Free energy of a spin-1/2 Heisenberg cluster on a prism over a 6-gon

Quantum spins a, b, c, d, e, f, g, h, i, j, k, l of size 1/2 have H = ΣJ S·S′ = a·b + a·f + b·c + c·d + d·e + e·f + g·h + g·l + h·i + i·j + j·k + k·l − (a·g + b·h + c·i + d·j + e·k + f·l). With ħ and Boltzmann's constant 1, bound F = −T ln Z at T = 1/2.

Bounds are rounded outwards (lower ones down, upper ones up), and the gaps between them come from the printed numbers.

There are 2¹² = 4096 states. With X = S(S + 1) = 3/4, the means mₙ of Hⁿ over them are m₁ = 0, m₂ = ΣJ²XX′/3 = (12×(3/4)² + 6×(3/4)²)/3 = 27/8 and, with no triangles, m₃ = −ΣJ³XX′/6 = −(12×(3/4)² − 6×(3/4)²)/6 = −9/16. Exact integer traces give the next ones as 513/16, −495/32, 3825/8, −54117/128.

Adding angular momenta, b·(a + c) ≥ −1, f·(a + e) ≥ −1, −a·g ≥ −1/4, −b·h ≥ −1/4, d·(c + e) ≥ −1, −c·i ≥ −1/4, −d·j ≥ −1/4, −e·k ≥ −1/4, −f·l ≥ −1/4, h·(g + i) ≥ −1, l·(g + k) ≥ −1 and j·(i + k) ≥ −1, so H ≥ −15/2. Likewise b·(a + c) ≤ 1/2, f·(a + e) ≤ 1/2, −a·g ≤ 3/4, −b·h ≤ 3/4, d·(c + e) ≤ 1/2, −c·i ≤ 3/4, −d·j ≤ 3/4, −e·k ≤ 3/4, −f·l ≤ 3/4, h·(g + i) ≤ 1/2, l·(g + k) ≤ 1/2 and j·(i + k) ≤ 1/2, so H ≤ 15/2.

Z/4096 is the mean over the spectrum of φ(x) = exp(−2x), whose derivatives alternate in sign. A Gauss, Radau or Lobatto rule replaces the spectrum by a few weighted nodes with the same first K moments. It fixes none, one or both of those two ends as nodes, and the others are the roots of an orthogonal polynomial. By Hermite's remainder it overestimates Z if it has a node at −15/2, and otherwise underestimates it.
K = 2: Radau gives (3/53) φ(−15/2) + (50/53) φ(9/20) ≈ 185039 + 0.4, so F ≥ −10.224.
   Radau gives (50/53) φ(−9/20) + (3/53) φ(15/2) ≈ 2.320 + 2×10⁻⁸, so F ≤ −4.579.
K = 3: Lobatto gives 0.0306657 φ(−15/2) + 0.9400 φ(1/94) + 0.02933 φ(15/2) ≈ 100247 + 0.9 + 9×10⁻⁹, so F ≥ −9.917.
   Gauss, from the roots of 24x² + 4x − 81, gives 0.4773 φ((−1 − √487)/12) + 0.5227 φ((−1 + √487)/12) ≈ 22.31 + 0.02, so F ≤ −5.711.
K = 4: Radau, from the roots of 1652x² − 1188x − 4917, gives 0.0067944 φ(−15/2) + 0.5835 φ(−1.403) + 0.4097 φ(2.122) ≈ 22211 + 10 + 0.006, so F ≥ −9.164.
   Radau, from the roots of 1732x² + 1752x − 5187, gives 0.370486 φ(−2.30872) + 0.6233 φ(1.297) + 0.006249 φ(15/2) ≈ 37.51 + 0.05 + 2×10⁻⁹, so F ≤ −5.971.
K = 5: Lobatto, from the roots of 26366x² + 2983x − 78709, gives 0.0039476 φ(−15/2) + 0.4789 φ(−1.785) + 0.5138 φ(1.672) + 0.003379 φ(15/2) ≈ 12905 + 17 + 0.02 + 1×10⁻⁹, so F ≥ −8.893.
   Gauss, from the roots of 3512x³ + 1404x² − 33130x − 2763, gives 0.16118 φ(−3.2380) + 0.6419 φ(−0.08317) + 0.1969 φ(2.921) ≈ 104.67 + 0.76 + 0.0006, so F ≤ −6.487.
K = 6: Radau, from the roots of x³ − 0.8943x² − 8.503x + 3.065, gives 0.0012726 φ(−15/2) + 0.2446 φ(−2.690) + 0.6146 φ(0.3525) + 0.1395 φ(3.232) ≈ 4160 + 53 + 0.3 + 0.0002, so F ≥ −8.332.
   Radau, from the roots of x³ + 1.59857x² − 8.22073x − 4.37690, gives 0.114097 φ(−3.56166) + 0.6011 φ(−0.4991) + 0.2838 φ(2.462) + 0.001022 φ(15/2) ≈ 141.5 + 1.6 + 0.002 + 3×10⁻¹⁰, so F ≤ −6.640.

Twenty traces took 33 s. Gaps are relative to −T ln 4096 − F, which is 3.01 at the last row's midpoint, and some odd K are skipped.
K | F ≥ | F ≤ | gap
6 | −8.332 | −6.640 | 56%
7 | −8.101 | −6.883 | 40%
8 | −7.710 | −6.964 | 25%
9 | −7.552 | −7.072 | 16%
10 | −7.348 | −7.108 | 8.0%
12 | −7.213 | −7.159 | 1.8%
14 | −7.1797 | −7.1715 | 0.27%
16 | −7.17441 | −7.17347 | 0.031%
18 | −7.173803 | −7.173715 | 0.0029%
20 | −7.1737487 | −7.1737416 | 0.00024%
For the lower bound at K = 6, the bond-by-bond floor −21/2 gives −10.259, and the floor −6.40 from a certified diagonalization gives −7.755.

The susceptibility has χT = tr M²e^(−H/T)/Z, with M = ΣSᶻ. The same rules bound that trace, on the spectrum weighted by M², and it is divided by the opposite bound on Z. The mean of M² over all states is ΣX/3 = 3, that of M²H is (2/9)ΣJXX′ = 3/4, and higher powers of H give 33/4, 57/16, 993/16, 639/32. With K = 12:
T | F ≥ | F ≤ | χT ≥ | χT ≤
2 | −17.491 | −17.490 | 2.449 | 2.450
1 | −9.996 | −9.995 | 1.790 | 1.791
1/2 | −7.22 | −7.15 | 0.79 | 0.97
1/4 | −7.05 | −6.34 | 0.01 | 9.65
1/8 | −7.28 | −6.01 | 1×10⁻⁶ | no useful bound